The first gap of a non-separable three-dimensional optical lattice, without searching the zone

An atom in the infinite continuum has H = −(∂x² + 0.75∂y² + 1.5∂z²) + V, of period 2π in each coordinate, with

V = −C₁ − 0.8 C₂ − 0.6 C₃ − 0.2 C₄ − 0.4 C₅
C₁ = cos x
C₂ = cos y
C₃ = cos z
C₄ = cos x cos y
C₅ = cos y cos z

All quantities are dimensionless, and Eₙ(k) is the nth Bloch level. Bound Δ = min E₂(k) − max E₁(k).

Bounds are rounded outwards (lower ones down, upper ones up). Percentages and bounds on Δ come from the printed numbers.

First compare with separable potentials. For factors in [−1, 1], a product falls short of 1 by at most the sum of their shortfalls, and is at most the mean of their squares. Both bounds are exact at the origin:

−1 + cos x + cos y ≤ C₄ ≤ 1/2 + (1/4) cos 2x + (1/4) cos 2y
−1 + cos y + cos z ≤ C₅ ≤ 1/2 + (1/4) cos 2y + (1/4) cos 2z
V ≥ V₋ = −0.3 − cos x − 0.05 cos 2x − 0.8 cos y − 0.15 cos 2y − 0.6 cos z − 0.1 cos 2z
V ≤ V₊ = 0.6 − 1.2 cos x − 1.4 cos y − cos z

Their bands are sums of one-dimensional bands, whose edges are periodic or antiperiodic levels. Leaving out the constants:

axis | V₋: band 1 starts above | V₋: band 2 starts above | V₊: band 1 ends below
x | −0.388 | 0.607 | −0.484
y | −0.348 | 0.490 | −0.723
z | −0.119 | 0.651 | −0.195

So E₁ ≤ 0.6 − 0.484 − 0.723 − 0.195 = −0.802 and, exciting along z, E₂ ≥ −0.3 − 0.388 − 0.348 + 0.651 = −0.385. That proves Δ ≥ 0.417.

Next put walls at x, y, z = ±π. Every Bloch state is allowed by free (Neumann) walls, and every state within hard (Dirichlet) walls obeys any Bloch condition. So at all k, E₂ is at least the second free level N₂, and E₁ at most the first hard level D₁. The box's states separate by parity. Term by term, V ≥ v = −(1×1 + 0.8×1 + 0.6×1 + 0.2×1 + 0.4×1) = −3.

The factor cosⁿ(x/2) vanishes on the walls, and has ⟨−∂x²⟩ = n²/(8n − 4) and ⟨cos hx⟩ = n!²/[(n − h)!(n + h)!]. The product with n = 2, 3 and 2 has kinetic energy 1/3 + 27/80 + 1/2, and ⟨C₁⟩ = 2/3, ⟨C₂⟩ = 3/4, ⟨C₃⟩ = 2/3, ⟨C₄⟩ = 1/2 and ⟨C₅⟩ = 1/2. So D₁ ≤ −0.795.

N₂ is the least of the second all-even free level and the other parities' lowest ones.

In large bases of sines and cosines, Ritz's method and a Schur complement, with V ≥ −3 on the omitted functions, give:

walls | first function | its energy | lowest level | second level
free | 1 | 0 | [−1.002, −1.001] | [0.569, 0.570]
free | sin(z/2) | 0.675 | [−0.04351, −0.04350] | –
free | sin(y/2) | 0.5875 | [−0.027, −0.026] | –
free | sin(x/2) | 0.75 | [0.075, 0.076] | –
free | sin(y/2) sin(z/2) | 1.1625 | [0.707, 0.708] | –
free | sin(x/2) sin(z/2) | 1.425 | [1.020, 1.021] | –
free | sin(x/2) sin(y/2) | 1.2875 | [0.938, 0.939] | –
free | sin(x/2) sin(y/2) sin(z/2) | 1.8625 | [1.648, 1.649] | –
hard | cos(x/2) cos(y/2) cos(z/2) | −0.5375 | [−0.86040, −0.86039] | –

So N₂ ≥ −0.04351, from the sin(z/2) level, D₁ ≤ −0.86039, and Δ ≥ 0.81688. Conversely, E₂ ≤ −0.04350 at k = (0, 0, 1/2) and E₁ ≥ −0.86040 at (1/2, 1/2, 1/2), so Δ ≤ 0.81690. Reflected in the walls, a box's states are Bloch states, and here the walls lose nothing within the precision. Smaller bases, with at least one function for each level, fall short of that upper bound on Δ as follows.

kinetic energy up to | free functions | N₂ ≥ | D₁ ≤ | Δ ≥ | relative shortfall | time
1 | 11 | −2.01 | −0.53 | −1.48 | 281% | 53 ms
2.5 | 31 | −0.81 | −0.67 | −0.14 | 117% | 0.1 s
5 | 70 | −0.070 | −0.840 | 0.770 | 5.7% | 32 ms
10 | 176 | −0.04366 | −0.86025 | 0.81659 | 0.038% | 83 ms
20 | 451 | −0.04351 | −0.86039 | 0.81688 | 0.0024% | 87 ms

Moving one pair of walls to 0 and 2π gives N₂ ≥ −0.978 and D₁ ≤ 0.199 for x; N₂ ≥ −0.991 and D₁ ≤ 0.169 for y; N₂ ≥ −0.893 and D₁ ≤ 0.002 for z. Each of these fails to separate the bands.